15 strictly correlated dipoles in a harmonic dot

In the continuous plane, 15 dipoles have the angle-averaged density ρ of oscillator orbitals of unit length, with four internal states. By radial nodes and angular momentum, the occupations are 4 in (0, 0), 8 in (0, 1) and 3 in (0, 2). Pairs at distance d repel with w = 1/d³. V is the least mean repulsion of any plan, a joint distribution of the 15 positions with density ρ.

Bounds on V are rounded outwards (lower ones down, upper ones up), and percentages come from the printed numbers unless stated otherwise.

A first bound uses only ∫r²ρ = 4·1 + 8·2 + 3·3 = 29. As Σ_{i<j} d² = 15Σ|r_i|² − |Σr_i|², the mean d² of the 105 pairs is at most (1/7)·29 ≈ 4.14, and since w is falling and convex in d², V is at least 105 times w at that d²: V ≥ 12.4.

Upper bounds. The mean number N(r) within r is 1, 2, … at r = 0.478, 0.658, 0.793, 0.908, 1.01, 1.11, 1.20, 1.30, 1.40, 1.50, 1.61, 1.74, 1.90, 2.14. Cut ρ into 1500 thin annuli of equal weight, deal them into 100 equally likely configurations, optimize each one's angles and rotate it at random. Placing dipoles at N(r) = t, 1 + t, 2 + t, … for 0 < t < 1 gives V ≤ 48.65, the zigzag t, 2 − t, 2 + t, 4 − t, 4 + t, … gives 48.20, and annealing the deal gives 47.80 (7 s).

Lower bounds. Suppose w ≥ g = u(r) + u(r′) + Σ_{l≤L} K_l(r, r′) cos lθ at all radii and mutual angles θ, where each kernel K_l is positive semidefinite. Summed over all pairs and self-pairs, its term is a sum of squared multipole moments, which average at least those of ρ (zero for l > 0). So V ≥ 14∫ρu + ½∬ρρK₀ − ½Σ∫ρK_l(r, r). A semidefinite program finds g in 20 radial splines, and interval arithmetic checks it everywhere, lowering it slightly where needed. Gaps to the best plan are relative to its repulsion:
L | unknowns | V ≥ | gap | time | g at r = r′ = 1.3
0 | 210 | 12.25 | 74% | 5 s | 0.0569
1 | 420 | 24.83 | 48% | 9 s | 0.1586 + 0.1897 cos θ
2 | 630 | 34.40 | 28% | 9 s | 0.3080 + 0.4713 cos θ + 0.2201 cos 2θ
3 | 840 | 40.89 | 14% | 7 s | 0.4838 + 0.7774 cos θ + 0.4736 cos 2θ + 0.1945 cos 3θ
4 | 1050 | 44.67 | 6.5% | 11 s | 0.6683 + 1.1018 cos θ + 0.7402 cos 2θ + 0.4066 cos 3θ + 0.1569 cos 4θ
6 | 1470 | 47.30 | 1.0% | 22 s | 0.9486 + 1.5820 cos θ + 1.1430 cos 2θ + 0.7297 cos 3θ + 0.4074 cos 4θ + 0.1886 cos 5θ + 0.0581 cos 6θ
8 | 1890 | 47.46 | 0.71% | 36 s | 1.0089 + 1.6832 cos θ + 1.2311 cos 2θ + 0.8055 cos 3θ + 0.4679 cos 4θ + 0.2344 cos 5θ + 0.0912 cos 6θ + 0.0211 cos 7θ + 0.0004 cos 8θ
12 | 2730 | 47.48 | 0.67% | 77 s | 1.0065 + 1.6761 cos θ + 1.2214 cos 2θ + 0.7999 cos 3θ + 0.4660 cos 4θ + 0.2331 cos 5θ + 0.0921 cos 6θ + 0.0241 cos 7θ + 0.0020 cos 8θ + 0.0010 cos 9θ + 0.0026 cos 10θ + 0.0036 cos 11θ + 0.0017 cos 12θ

So 47.48 ≤ V ≤ 47.80. What follows is uncertified. In the best plan, multipole fluctuations account for 7% of the unrounded gap (l = 0), 6% (l = 1), 11% (l = 2), 7% (l = 3), 2% (l = 4) and 2% (l = 5). The rest is any other l, w − g on the plan's pairs, and discretization.

The bound's derivative approximates the Kantorovich potential v = δV/δρ; a trap −v would balance the repulsion. The last three columns are averages over the best plan, for a dipole at r and for the count within r:
r | N(r) | ρ | v − v(2.6) | outward force | distance to nearest neighbour | count's variance
0.22 | 0.20 | 1.3 | 13.4 | 0.00090 | 0.84 | 0.2
0.38 | 0.61 | 1.4 | 13.4 | 0.67 | 0.83 | 0.2
0.68 | 2.15 | 1.6 | 12.9 | 3.7 | 0.83 | 0.6
0.87 | 3.65 | 1.6 | 11.9 | 7.5 | 0.82 | 0.2
1 | 4.88 | 1.6 | 10.8 | 9.5 | 0.83 | 0.5
1.2 | 6.96 | 1.4 | 8.74 | 11 | 0.85 | 0.7
1.3 | 8.01 | 1.3 | 7.59 | 11 | 0.84 | 0.5
1.5 | 10.01 | 0.99 | 5.43 | 9.9 | 0.88 | 1.5
1.7 | 11.70 | 0.70 | 3.63 | 8.0 | 0.94 | 0.2
1.9 | 12.99 | 0.45 | 2.28 | 5.8 | 1.0 | 0.9
2.3 | 14.42 | 0.14 | 0.637 | 2.8 | 1.3 | 0.2
2.6 | 14.82 | 0.047 | 0 | 1.6 | 1.5 | 0.1

How closely the rounded series for g follow w at r = r′ = 1.3 (rounded and not yet lowered, they can slightly exceed it):
θ | w | L = 1 | L = 2 | L = 4 | L = 12
15° | 25.5851 | 0.3418 | 0.9539 | 2.7395 | 4.5268
30° | 3.2816 | 0.3229 | 0.8262 | 1.9141 | 2.5260
45° | 1.0152 | 0.2927 | 0.6413 | 1.0030 | 1.0107
60° | 0.4552 | 0.2535 | 0.4336 | 0.3641 | 0.4219
75° | 0.2522 | 0.2077 | 0.2394 | 0.1034 | 0.2511
90° | 0.1609 | 0.1586 | 0.0879 | 0.0850 | 0.1601
105° | 0.1139 | 0.1095 | −0.0046 | 0.1081 | 0.1114
120° | 0.0876 | 0.0638 | −0.0377 | 0.0755 | 0.0868
150° | 0.0631 | −0.0057 | 0.0099 | 0.0058 | 0.0622
180° | 0.0569 | −0.0311 | 0.0568 | 0.0570 | 0.0545

Each program's dual is a relaxed pair distribution. In any plan 15 + 2⟨Σ_{i<j} cos lθ⟩ is a mean square, but these distributions need to keep it nonnegative only for l ≤ L:
l | L = 1 | L = 2 | L = 4 | L = 12 | plan
1 | 0.5 | 0.1 | 0.7 | 0.6 | 0.8
2 | −188 | 1.5 | 0.4 | 1.0 | 0.9
3 | 54 | −177 | 0.8 | 0.7 | 1.5
4 | 207 | 67 | 8 | 1.9 | 1.2
5 | −47 | 31 | −130 | 10 | 11
6 | −157 | 174 | 84 | 8 | 10